Which of P, Q, G, T1 and T2 are needed: two C–N π bonds and one lone pair of cyanogen

Cyanogen (C₂N₂, SMILES N#CC#N, with its heavy atoms numbered from the left). Bond lengths in Å: N1–C2, C3–N4 1.15. We keep 6 electrons in 7 localized RHF/6-31G* orbitals, and freeze the other 20. Filled in the mean field: 1 = sp(N4), 2 = π(N1–C2), 3 = π(C3–N4). Empty: 4 = π*(N1–C2), 5 = π*(C3–N4), 6 = outer sp(N4), 7 = outer p(N4). Outer orbitals lie beyond the valence shells.

H = Σ h_pq E_pq + ½ Σ (pq|rs)(E_pq E_rs − δ_qr E_ps), where E_pq = a_p†a_q + b_p†b_q, and a and b annihilate up and down electrons. Our bounds are for this finite model, defined by these rounded integrals, with h_pq = h_qp, (pq|rs) = (qp|rs) = (rs|pq) and all others zero. Repulsion integrals under 12 were replaced by their mean field. All energies are in millihartree.
h11 = −2677, h22 = −1819, h33 = −2418, h44 = −1415, h55 = −2049, h66 = −1247, h77 = −1228, h16 = 362, h23 = −18, h24 = 111, h25 = −88, h34 = −73, h35 = 233, h37 = 296, h45 = 161, h47 = 16, h57 = −178
(11|11) = 771, (11|22) = 157, (11|33) = 475, (11|44) = 164, (11|55) = 511, (11|66) = 625, (11|77) = 495, (22|22) = 527, (22|33) = 215, (22|44) = 531, (22|55) = 228, (22|66) = 149, (22|77) = 168, (33|33) = 527, (33|44) = 228, (33|55) = 531, (33|66) = 406, (33|77) = 441, (44|44) = 562, (44|55) = 243, (44|66) = 154, (44|77) = 176, (55|55) = 562, (55|66) = 430, (55|77) = 448, (66|66) = 548, (66|77) = 440, (77|77) = 452
(13|13) = 37, (15|15) = 60, (16|16) = 135, (17|17) = 21, (24|24) = 153, (25|25) = 12, (34|34) = 12, (35|35) = 153, (36|36) = 13, (37|37) = 63, (56|56) = 19, (57|57) = 71, (67|67) = 57
(11|16) = −192, (11|23) = −17, (11|24) = −26, (11|25) = 39, (11|34) = 42, (11|35) = −168, (11|37) = −90, (11|45) = −13, (11|57) = 108, (22|24) = 27, (22|25) = −43, (22|34) = −37, (22|35) = 43, (22|37) = −15, (33|16) = −85, (33|24) = −43, (33|25) = 37, (33|34) = 43, (33|35) = −27, (33|37) = −87, (33|47) = −13, (33|57) = 51, (44|24) = 26, (44|25) = −41, (44|34) = −39, (44|35) = 48, (44|37) = −18, (55|16) = −108, (55|24) = −48, (55|25) = 39, (55|34) = 41, (55|35) = −26, (55|37) = −106, (55|47) = −16, (55|57) = 57, (66|16) = −128, (66|23) = −13, (66|24) = −23, (66|25) = 31, (66|34) = 34, (66|35) = −128, (66|37) = −62, (66|57) = 79, (77|16) = −84, (77|24) = −28, (77|25) = 32, (77|34) = 36, (77|35) = −94, (77|37) = −58, (77|57) = 66
(13|15) = −44, (13|56) = 16, (13|67) = 37, (15|36) = 13, (15|56) = −20, (15|67) = −48, (16|35) = 67, (16|37) = 57, (16|57) = −69, (17|36) = 15, (17|56) = −18, (23|24) = −20, (23|35) = 20, (24|35) = −12, (24|45) = −21, (35|37) = 24, (35|45) = 21, (35|57) = −81, (36|56) = −14, (37|57) = −44

We want the energy E of the lowest singlet to within 0.3. In which order should the standard conditions be added, and which make others redundant? The variational 2-RDM (two-electron reduced density matrix) lower bound, or bootstrap, is a semidefinite program. Its unknowns are the one- and two-body moments (expectation values), and it minimizes ⟨H⟩ under conditions that the true state meets. The moments that it finds, the minimizer, need not be those of any state. They can be taken real, and averaged over spin rotations and the changes of orbitals' signs that leave H unchanged. They obey the sum rules ⟨N⟩ = 6, ⟨E_pq N⟩ = 6⟨E_pq⟩ and ⟨S²⟩ = 0, with ⟨b_p†a_q S₊⟩ = 0 since S₊ = Σ a_p†b_p annihilates a singlet. The usual conditions are ⟨O†O⟩ ≥ 0 for every O that removes two electrons (the P condition), adds two (Q) or moves one (G), and each splits into a singlet and a triplet block by the spin of O. We start with P alone. We leave aside doublet T2, which is by far the largest block. At each step we try several further conditions, and keep the cheapest that meets the target, or else the cheapest that gains at least three quarters as much as the best.

For orbital 1, say, α1 = a1†a1, β1 = b1†b1, α1′ = 1 − α1, n1 = E11, m1 = 2 − n1, S1 is its spin, and z1, s1 and d1 project on zero, single and double occupation. A configuration lists the number of electrons in each orbital. The upper bound comes from a trial state, here the lowest singlet eigenvector, at −8763.229. Its main configurations, with their weights rounded down, are 2220000 93.3%, 2022000 2.8%, 2200200 2.5%, 1210110 0.28%, 0220020 0.26%, 0220200 0.15%. Numbers are computed in floating point unless they are called proved. Proved bounds are rounded outwards. Unproved energies and gains can be off by 1 in their last digit, as we round them so that they add up. Working uses the printed numbers, an expectation value given without working uses the unrounded moments, and a 0 may be a small number rounded.

Step 1. P alone gives −11436.302, which leaves a gap of 2673.073. We show a few of the moments, rounded, in units of 10⁻³. We mostly pick ones that differ a lot from the trial state's, or that a test below depends on.
moment | meaning | trial state | minimizer
m3 | holes in π(C3–N4) | 61 | 1985
n4 | electrons in π*(N1–C2) | 61 | 2
z2 | π(N1–C2) empty | 30 | −1975
m1m2 | holes in sp(N4) times holes in π(N1–C2) | 1 | 6430
S1·S2 | spin correlation of sp(N4) and π(N1–C2) | 0 | −2107
E32 | an electron from π(N1–C2) to π(C3–N4) | 6 | 208
E61 | an electron from sp(N4) to outer sp(N4) | 12 | −683
Against the trial state, the minimizer changes the terms of H that move no electrons by −2259.41. Among the others, it saves most on moving an electron from sp(N4) to outer sp(N4) (−493.96).

To find the numbered tests, we scan thousands of simple inequalities at the minimizer, and pick a few that it breaks, favouring short ones with a large estimated gain.

(1) An orbital that is empty or doubly occupied acts as a spin ½ (Anderson's pseudospin), which adding a pair flips. W = ¼[(n2 − 1)(n4 − 1) + (E24² + E42²)] is a product of the pseudospins of π(N1–C2) and π*(N1–C2). It is ¼ or −¾ if neither is singly occupied, and otherwise 0. So W ≥ −¾(1 − s2).
⟨¾(1 − s2) + W⟩ = ⟨½ − ½ m2 + ¼ n4 + (3/2) z2 − ¼ m2n4 + ½ E42²⟩ = 500 − ½(−975) + ¼(2) + (3/2)(−1975) − ¼(5) + ½(0) ≈ −1976, which is impossible. The trial state gives 333.

(2) This tests the spins and occupations of sp(N4) and π(N1–C2) with the G operators u = a2†a1 and v = b2†b1.
⟨u†u⟩ = ⟨α1α2′⟩ = ⟨½ m2 − ¼ m1m2 − ⅓ S1·S2⟩ = ½(−975) − ¼(6430) − ⅓(−2107) ≈ −1393, which is already impossible
⟨v†v⟩ = ⟨β1β2′⟩ = ⟨½ m2 − ¼ m1m2 − ⅓ S1·S2⟩ = ½(−975) − ¼(6430) − ⅓(−2107) ≈ −1393, which is already impossible
⟨u†v⟩ = ⟨a1†b2†b1a2⟩ = ⟨−⅔ S1·S2⟩ = −⅔(−2107) ≈ 1405
For O = u − v, ⟨O†O⟩ = −1393 + (−1393) − 2(1405) = −5596, which is impossible. The trial state gives 61.

Erdahl's T1 condition is ⟨O†O + OO†⟩ ≥ 0 for any sum O of products of three annihilators. The three-body terms cancel. T2 is like T1, but for products of a creator followed by two annihilators. Doublet or quartet limits O to that spin.
A condition's cost is its number of Lagrange multipliers: one for an equation or inequality, and r(r + 1)/2 for each spin block with r rows, which makes 3724 for P, Q and G. Its least eigenvalue is that of its matrix at the current minimizer, in the moments' units, with a row for each distinct product of operators. Its gain is the rise in the bound when we add it and solve again.
condition | cost | least eigenvalue | gain
singlet Q | 406 | −1999 | 2083.091
triplet Q | 231 | −500 | 1387.340
singlet G | 1225 | −5997 | 2655.598
triplet G | 1225 | −2999 | 2116.225
doublet T1 | 6328 | −1999 | 2662.340
quartet T1 | 630 | −500 | 1392.320
quartet T2 | 10878 | −2999 | 2652.752
We keep singlet Q, and the gap falls to 589.982.

Step 2.
moment | meaning | trial state | minimizer
m3 | holes in π(C3–N4) | 61 | 698
n4 | electrons in π*(N1–C2) | 61 | 740
E53 | an electron from π(C3–N4) to π*(C3–N4) | −6 | −121
E53m1 | an electron from π(C3–N4) to π*(C3–N4), times holes in sp(N4) | 0 | −1222
E51E13 | electrons from sp(N4) to π*(C3–N4) and from π(C3–N4) to sp(N4) | 0 | −1233

(3) This tests the amplitude for moving an electron from π(C3–N4) to π*(C3–N4) with the Q operators u = b1†b3†, v = b1†b5† and w = b1†b4†.
⟨u†u⟩ = ⟨β1′β3′⟩ = ⟨¼ m1m3 + ⅓ S1·S3⟩ = ¼(−133) + ⅓(−61) ≈ −54, which is already impossible
⟨v†v⟩ = ⟨β1′β5′⟩ = ⟨½ m1 − ¼ m1n5 + ⅓ S1·S5⟩ = ½(153) − ¼(151) + ⅓(20) ≈ 45
⟨w†w⟩ = ⟨β1′β4′⟩ = ⟨½ m1 − ¼ m1n4 + ⅓ S1·S4⟩ = ½(153) − ¼(−495) + ⅓(70) ≈ 224
⟨u†v⟩ = ⟨−b5†b3β1′⟩ = ⟨−⅙ E53m1 − ⅙ E51E13⟩ = −⅙(−1222) − ⅙(−1233) ≈ 409
⟨u†w⟩ = ⟨−b4†b3β1′⟩ = ⟨−⅙ E43m1 − ⅙ E41E13⟩ = −⅙(964) − ⅙(912) ≈ −313
⟨v†w⟩ = ⟨−b5†b4β1′⟩ = ⟨−⅙ E54m1 − ⅙ E51E14⟩ = −⅙(420) − ⅙(368) ≈ −131
For O = 4u − 3v + w, ⟨O†O⟩ = 16(−54) + 9(45) + 224 − 24(409) + 8(−313) − 6(−131) = −11769, which is impossible. The trial state gives 60.

(4) This tests the amplitude for moving an electron from π(C3–N4) to π*(C3–N4) with the T1 operators u = a1a3b6, v = a1a5b6 and w = a1a4b6, writing (u,v) for ⟨u†v + vu†⟩.
(u,u) = ⟨α1α3β6 + α1′α3′β6′⟩ = ⟨½ n6 + ¼ m1m3 − ¼ m1n6 − ¼ m3n6 + ⅓ S1·S3 − ⅓ S1·S6 − ⅓ S3·S6⟩ = ½(38) + ¼(−133) − ¼(75) − ¼(36) + ⅓(−61) − ⅓(−1) − ⅓(9) = −65, which is already impossible
(v,v) = ⟨α1α5β6 + α1′α5′β6′⟩ = ⟨½ m1 − ¼ m1n5 − ¼ m1n6 + ¼ n5n6 + ⅓ S1·S5 − ⅓ S1·S6 − ⅓ S5·S6⟩ = ½(153) − ¼(151) − ¼(75) + ¼(15) + ⅓(20) − ⅓(−1) − ⅓(−9) ≈ 34
(w,w) = ⟨α1α4β6 + α1′α4′β6′⟩ = ⟨½ m1 − ¼ m1n4 − ¼ m1n6 + ¼ n4n6 + ⅓ S1·S4 − ⅓ S1·S6 − ⅓ S4·S6⟩ = ½(153) − ¼(−495) − ¼(75) + ¼(47) + ⅓(70) − ⅓(−1) − ⅓(−4) ≈ 218
(u,v) = ⟨−a5†a3α1′ + a5†a3β6⟩ = ⟨−⅙ E53m1 + ⅓ E53n6 − ⅙ E51E13 + ⅙ E63E56⟩ = −⅙(−1222) + ⅓(6) − ⅙(−1233) + ⅙(−8) ≈ 410
(u,w) = ⟨−a4†a3α1′ + a4†a3β6⟩ = ⟨−⅙ E43m1 + ⅓ E43n6 − ⅙ E41E13 + ⅙ E63E46⟩ = −⅙(964) + ⅓(30) − ⅙(912) + ⅙(−36) ≈ −309
(v,w) = ⟨−a5†a4α1′ + a5†a4β6⟩ = ⟨−⅙ E54m1 + ⅓ E54n6 − ⅙ E51E14 + ⅙ E64E56⟩ = −⅙(420) + ⅓(2) − ⅙(368) + ⅙(−8) = −132
For O = 3u − 2v + w, (O,O) = 9(−65) + 4(34) + 218 − 12(410) + 6(−309) − 4(−132) = −6477, which is impossible. The trial state gives 27.2.

condition | cost | least eigenvalue | gain
triplet Q | 231 | −472 | 494.381
singlet G | 1225 | −1387 | 581.754
triplet G | 1225 | −404 | 233.677
doublet T1 | 6328 | −684 | 579.895
quartet T1 | 630 | −480 | 514.120
quartet T2 | 10878 | −722 | 579.409
We keep triplet Q, and the gap falls to 95.601.

Step 3.
moment | meaning | trial state | minimizer
m2 | holes in π(N1–C2) | 61 | 676
n4 | electrons in π*(N1–C2) | 61 | 664
m1n6 | holes in sp(N4) times electrons in outer sp(N4) | 16 | 472
m2n4 | holes in π(N1–C2) times electrons in π*(N1–C2) | 119 | 1250
E53 | an electron from π(C3–N4) to π*(C3–N4) | −6 | −20
With K = n4 + n5 + n6 + n7 electrons excited, ⟨K(K − 1)⟩/⟨K⟩ would be 1 for double excitations alone. It is 1.07 in the trial state and 2.28 in the minimizer, whose excitations come in larger bunches.

(5) X = m1 − n6, or 2 less the electrons in sp(N4) and outer sp(N4), takes integer values, so X² ≥ X.
⟨X⟩ = ⟨m1 − n6⟩ = 282 − 237 = 45
⟨X²⟩ = ⟨m1 + n6 + 2 z1 + 2 d6 − 2 m1n6⟩ = 282 + 237 + 2(22) + 2(16) − 2(472) = −349
⟨½X(X − 1)⟩ = ½(−349) − ½(45) = −197, which is impossible. The trial state gives 1.8.

(6) This tests a diagonal element of T2 on sp(N4), π(N1–C2) and π*(N1–C2), with u = b1†a2a4.
(u,u) = ⟨β1′α2α4 + β1α2′α4′⟩ = ⟨½ m2 − ¼ m1m2 + ¼ m1n4 − ¼ m2n4 + ⅓ S1·S2 + ⅓ S1·S4 + ⅓ S2·S4⟩ = ½(676) − ¼(581) + ¼(194) − ¼(1250) + ⅓(−238) + ⅓(16) + ⅓(−26) ≈ −154, which is impossible. The trial state gives 0.8.

condition | cost | least eigenvalue | gain
singlet G | 1225 | −673 | 89.322
triplet G | 1225 | −134 | 9.979
doublet T1 | 6328 | −321 | 85.514
quartet T1 | 630 | −165 | 19.739
quartet T2 | 10878 | −395 | 85.028
The last addition has cut the gain of quartet T1 from 514.120 to 19.739. We keep singlet G, and the gap falls to 6.279.

Step 4. The unit is now 10⁻⁴.
moment | meaning | trial state | minimizer
z1 | sp(N4) empty | 46 | 81
m2m3 | holes in π(N1–C2) times holes in π(C3–N4) | 38 | 435
m3n4 | holes in π(C3–N4) times electrons in π*(N1–C2) | 59 | 462
E61² | a pair from sp(N4) to outer sp(N4) | −1066 | −1375
E51E63 | electrons from sp(N4) to π*(C3–N4) and from π(C3–N4) to outer sp(N4) | 128 | −183
Against the trial state, the minimizer changes the terms of H that move no electrons by +11.94. Among the others, it saves most on moving a pair from sp(N4) to outer sp(N4) (−4.17), then an electron from π(C3–N4) to π*(N1–C2) (−1.81), then a pair from sp(N4) to π*(C3–N4) (−1.65).
⟨K(K − 1)⟩/⟨K⟩ is 1.97, against 1.07 in the trial state.

(7) This tests the amplitude for moving a pair from π(C3–N4) to π*(C3–N4) with the T2 operators u = b1†a1a6, v = b3†a1a5 and w = b5†a1a3.
(u,u) = ⟨α1β1′α6 + α1′β1α6′⟩ = ⟨½ m1 − z1 + ⅔ S1·S6⟩ = −29, which is already impossible
(v,v) = ⟨α1β3′α5 + α1′β3α5′⟩ = ⟨½ m1 − ¼ m1m3 − ¼ m1n5 + ¼ m3n5 + ⅓ S1·S3 + ⅓ S1·S5 + ⅓ S3·S5⟩ = 287
(w,w) = ⟨α1α3β5′ + α1′α3′β5⟩ = ⟨1 − ½ m1 − ½ m3 − ½ n5 + ¼ m1m3 + ¼ m1n5 + ¼ m3n5 + ⅓ S1·S3 + ⅓ S1·S5 + ⅓ S3·S5⟩ = 9639
(u,v) = ⟨−a6†b3†b1a5⟩ = ⟨−⅓ E31E65 − ⅙ E61E35⟩ = 6
(u,w) = ⟨−a6†b5†b1a3⟩ = ⟨−⅓ E51E63 − ⅙ E61E53⟩ = 231
(v,w) = ⟨−a5†b5†b3a3⟩ = ⟨−½ E53²⟩ = 1629
For O = 10u + 5v − w, (O,O) = 100(−29) + 25(287) + 9639 + 100(6) − 20(231) − 10(1629) = −6396, which is impossible. The trial state gives 1824.

(8) W = 2 S1·S6 + S1·S3 vanishes unless sp(N4) has an unpaired electron. If only orbital 6 has one too, W ≥ −3/2, and if only 3 has, W ≥ −¾. If both have, W is ¾ in the quartet and −¾ ± ½√3 in the doublets. So, rounding down, W ≥ −(13/8) s1.
⟨(13/8) s1 + 2 S1·S6 + S1·S3⟩ = (13/8)(−13) + 2(−34) + (−28) ≈ −117, which is impossible. The trial state gives 2.

condition | cost | least eigenvalue | gain
triplet G | 1225 | −141 | 3.238
doublet T1 | 6328 | −122 | 5.032
quartet T1 | 630 | −30 | 1.265
quartet T2 | 10878 | −156 | 5.315
We keep doublet T1, and the gap falls to 1.247.

Step 5.
moment | meaning | trial state | minimizer
d6 | outer sp(N4) doubly occupied | 29 | 33
m1m2 | holes in sp(N4) times holes in π(N1–C2) | 8 | 98
m1n4 | holes in sp(N4) times electrons in π*(N1–C2) | 9 | 103
m3n4 | holes in π(C3–N4) times electrons in π*(N1–C2) | 59 | 107
E61² | a pair from sp(N4) to outer sp(N4) | −1066 | −1136
⟨K(K − 1)⟩/⟨K⟩ is 1.28, against 1.07 in the trial state.

(9) This tests the amplitude for moving an electron from π(C3–N4) to π*(C3–N4) with the T1 operators u = a2a3a4, v = a2a4a5 and w = a2a3a5.
(u,u) = ⟨α2α3α4 + α2′α3′α4′⟩ = ⟨½ n4 + ¼ m2m3 − ¼ m2n4 − ¼ m3n4 + ⅓ S2·S3 + ⅓ S2·S4 + ⅓ S3·S4⟩ = −2, which is already impossible
(v,v) = ⟨α2α4α5 + α2′α4′α5′⟩ = ⟨½ m2 − ¼ m2n4 − ¼ m2n5 + ¼ n4n5 + ⅓ S2·S4 + ⅓ S2·S5 + ⅓ S4·S5⟩ = 1
(w,w) = ⟨α2α3α5 + α2′α3′α5′⟩ = ⟨½ n5 + ¼ m2m3 − ¼ m2n5 − ¼ m3n5 + ⅓ S2·S3 + ⅓ S2·S5 + ⅓ S3·S5⟩ = 21
(u,v) = ⟨a5†a3α2′ − a5†a3α4⟩ = ⟨⅙ E53m2 − ⅙ E53n4 + ⅙ E52E23 + ⅙ E43E54⟩ = 2
(u,w) = ⟨a5†a4 − a5†a4α2′ − a5†a4α3′⟩ = ⟨½ E54 − ⅙ E54m2 − ⅙ E54m3 − ⅙ E52E24 − ⅙ E53E34⟩ = −5
(v,w) = ⟨−a4†a3α2′ + a4†a3α5⟩ = ⟨−⅙ E43m2 + ⅙ E43n5 − ⅙ E42E23 − ⅙ E53E45⟩ = 2
For O = 5u − 3v + w, (O,O) = 25(−2) + 9(1) + 21 − 30(2) + 10(−5) − 6(2) = −142, which is impossible. The trial state gives 6.9.

(10) W = 3 S1·S6 − 5 S3·S6 vanishes unless outer sp(N4) has an unpaired electron. If only orbital 1 has one too, W ≥ −9/4, and if only 3 has, W ≥ −5/4. If both have, W is −½ in the quartet and −3 or 4 in the doublets. So W ≥ −3 s6.
⟨3 s6 + 3 S1·S6 − 5 S3·S6⟩ = 3(45) + 3(−29) − 5(13) = −17, which is impossible. The trial state gives 2.6.

condition | cost | least eigenvalue | gain
triplet G | 1225 | −6.9 | 0.221
quartet T1 | 630 | −4.2 | 0.139
quartet T2 | 10878 | −7.6 | 0.658
We keep quartet T2, and the gap falls to 0.589.

We stop here, at our limit of five steps.

The bound falls short of the target.

T2′ extends T2 by letting each of its two squares add its own single annihilators, on any of the same orbitals, to O.
We are left with singlet P, triplet P, singlet Q, triplet Q, singlet G, doublet T1 and quartet T2, which cost 19705 and leave 0.589. For comparison, P, Q and G leave 3.041, and all nine blocks leave 0.565. Adding all of T2′ to those, at a cost of 74781, would leave 0.048.

For the conditions that we kept, the Lagrange multipliers write H as a constant plus terms with nonnegative expectation values (a sum-of-squares certificate, too long to print). Rounding them and the trial state, checking in exact arithmetic and rounding the result outwards proves −8763.819 ≤ E ≤ −8763.229.
Evaluating the certificate in the trial state shows where the remaining gap is, rounded so as to add up: 0.051 in singlet P, 0.006 in triplet P, 0.006 in singlet Q, 0.270 in singlet G, 0.108 in doublet T1 and 0.148 in quartet T2. The other condition has under 0.001.